Sums of squares for a spin-½ chain with XZX and ZZ terms

Each site n ∈ ℤ has a spin ½, with Pauli matrices Xₙ, Yₙ, Zₙ, and

H = Σₙ [−XₙZₙ₊₁Xₙ₊₂ − 0.25 ZₙZₙ₊₁].

Bound the ground-state energy per site, e, by writing H as a constant plus squares.

Bounds are rounded outwards (lower ones down, upper ones up). Gaps come from the printed numbers, unless stated otherwise.

Term by term, e ≥ −1.25. Anticommuting terms do better: (−X₁Z₂X₃ − 0.25Z₁Z₂)² = 1.0625, so e ≥ −√1.0625 ≥ −1.031.

A square A†A has a nonnegative mean, and a Pauli string's lies in [−1, 1]. Write ≃ for equality once summed over translates.
A = 10 − Z₂Z₃ − Z₁Z₃ − 10X₃Z₄X₅ has A†A = 202 + 2Z₁Z₂ − 20Z₂Z₃ − 20Z₁Z₃ − 200X₃Z₄X₅ ≃ 202 − 18Z₁Z₂ − 20Z₁Z₃ − 200X₁Z₂X₃.
B = 1 − 10Z₂Z₃ + Z₄Z₅ + 10iX₁Y₃ has B†B = 202 − 20Z₂Z₃ + 2Z₄Z₅ − 200X₁Z₂X₃ − 20Z₂Z₃Z₄Z₅ ≃ 202 − 18Z₁Z₂ − 200X₁Z₂X₃ − 20Z₁Z₂Z₃Z₄.
C = 10 − Z₁Z₂ − Z₂Z₃ − Z₃Z₄ − 10X₁Z₂X₃ has C†C = 203 − 20Z₁Z₂ − 20Z₂Z₃ − 20Z₃Z₄ + 2Z₁Z₃ + 2Z₂Z₄ − 200X₁Z₂X₃ + 2Z₁Z₂Z₃Z₄ ≃ 203 − 60Z₁Z₂ + 4Z₁Z₃ − 200X₁Z₂X₃ + 2Z₁Z₂Z₃Z₄.
The summand of H is then ≃ 0.00076 A†A + 0.00038 B†B + 0.00382 C†C − 1.00574 − 0.00028 Z₁Z₂ − 0.00008 Z₁Z₃ − 0.008 X₁Z₂X₃ − 0.00004 Z₁Z₂Z₃Z₄, so e ≥ −1.00574 − 0.00028 − 0.00008 − 0.008 − 0.00004 = −1.01414.

A better choice:
D = 11 − Z₂Z₃ − Z₁Z₃ − 11X₃Z₄X₅ has D†D = 244 + 2Z₁Z₂ − 22Z₂Z₃ − 22Z₁Z₃ − 242X₃Z₄X₅ ≃ 244 − 20Z₁Z₂ − 22Z₁Z₃ − 242X₁Z₂X₃.
E = 1 − 10Z₂Z₃ + Z₄Z₅ + 10iX₁Y₃ has E†E = 202 − 20Z₂Z₃ + 2Z₄Z₅ − 200X₁Z₂X₃ − 20Z₂Z₃Z₄Z₅ ≃ 202 − 18Z₁Z₂ − 200X₁Z₂X₃ − 20Z₁Z₂Z₃Z₄.
F = 1 − 10Z₁Z₂ + Z₄Z₅ + 10iY₁X₃ has F†F = 202 − 20Z₁Z₂ + 2Z₄Z₅ − 200X₁Z₂X₃ − 20Z₁Z₂Z₄Z₅ ≃ 202 − 18Z₁Z₂ − 200X₁Z₂X₃ − 20Z₁Z₂Z₄Z₅.
G = 12 − Z₁Z₂ − Z₂Z₃ − Z₃Z₄ − Z₄Z₅ − 12X₂Z₃X₄ has G†G = 292 − 24Z₁Z₂ − 24Z₂Z₃ − 24Z₃Z₄ − 24Z₄Z₅ + 2Z₁Z₃ + 2Z₂Z₄ + 2Z₃Z₅ − 288X₂Z₃X₄ + 2Z₁Z₂Z₃Z₄ + 2Z₂Z₃Z₄Z₅ + 2Z₁Z₂Z₄Z₅ ≃ 292 − 96Z₁Z₂ + 6Z₁Z₃ − 288X₁Z₂X₃ + 4Z₁Z₂Z₃Z₄ + 2Z₁Z₂Z₄Z₅.
The summand of H is then ≃ 0.00064 D†D + 0.00047 E†E + 0.00023 F†F + 0.00234 G†G − 0.98084 + 0.00004 Z₁Z₂ + 0.00004 Z₁Z₃ − 0.0312 X₁Z₂X₃ + 0.00004 Z₁Z₂Z₃Z₄ − 0.00008 Z₁Z₂Z₄Z₅, so e ≥ −1.01224, after subtracting the sizes of the leftover strings.

Matrix-product states of bond dimension χ give e ≤ −0.99999 (χ = 2), −1.007862 (χ = 4), −1.007871 (χ = 8) and −1.007872 (χ = 16 to 32). From its unrounded means, the best has ⟨D†D⟩ = 2.45, ⟨E†E⟩ = 2.34, ⟨F†F⟩ = 2.36 and ⟨G†G⟩ = 0.303. With their weights these contribute 0.00157 + 0.00110 + 0.00054 + 0.00071 = 0.00392 to its excess of about 0.00437 over −1.01224, and the leftover strings the rest. The best product state found has −0.531250, which puts the correlation energy at about 0.476622. Gaps to −1.007872 below are fractions of that.

A semidefinite program finds the best squares built from all strings, of limited length, in a window of sites, with leftover terms of H bounded by their size:

most factors | most sites spanned | window | strings | e ≥ | gap | time
1 | 1 | 4 | 13 | −1.25 | 51% | 0.02 s
1 | 1 | 12 | 37 | −1.25 | 51% | 0.02 s
2 | 2 | 4 | 40 | −1.031 | 4.9% | 0.03 s
2 | 2 | 10 | 112 | −1.0112 | 0.70% | 0.06 s
2 | 3 | 6 | 100 | −1.0100 | 0.45% | 0.05 s
3 | 3 | 4 | 112 | −1.031 | 4.9% | 0.04 s
3 | 3 | 6 | 208 | −1.00847 | 0.13% | 0.1 s
2 | 3 | 10 | 184 | −1.0095 | 0.34% | 0.1 s
3 | 3 | 8 | 304 | −1.00803 | 0.033% | 0.3 s
3 | 3 | 12 | 496 | −1.007916 | 0.0092% | 1 s
3 | 4 | 6 | 397 | −1.00839 | 0.11% | 0.3 s
4 | 4 | 6 | 640 | −1.00839 | 0.11% | 1 s
4 | 4 | 8 | 1024 | −1.00802 | 0.031% | 10 s

So −1.007916 ≤ e ≤ −1.007872. The lower bound comes from the row (3, 3, 12), by a separate certificate that is not printed. The row (3, 3, 8) falls from −1.00803 to −1.00807 when the squares may not use XₙXₙ₊₁ anywhere. Dropping YₙXₙ₊₁, XₙYₙ₊₁, XₙYₙ₊₁Xₙ₊₂, Xₙ, Yₙ, XₙXₙ₊₁Xₙ₊₂ or XₙZₙ₊₁ alone widens its unrounded gap by under 6%. Other strings, which it uses no more than these, were not tested.

uncertified mean | best row's optimum | trial state
XₙZₙ₊₁Xₙ₊₂ | 0.992 | 0.992
ZₙZₙ₊₁ | 0.064 | 0.063
ZₙZₙ₊₂ | 0.013 | 0.010
ZₙZₙ₊₁Zₙ₊₂Zₙ₊₃ | 0.008 | 0.006
ZₙZₙ₊₁Zₙ₊₃Zₙ₊₄ | 0.010 | 0.005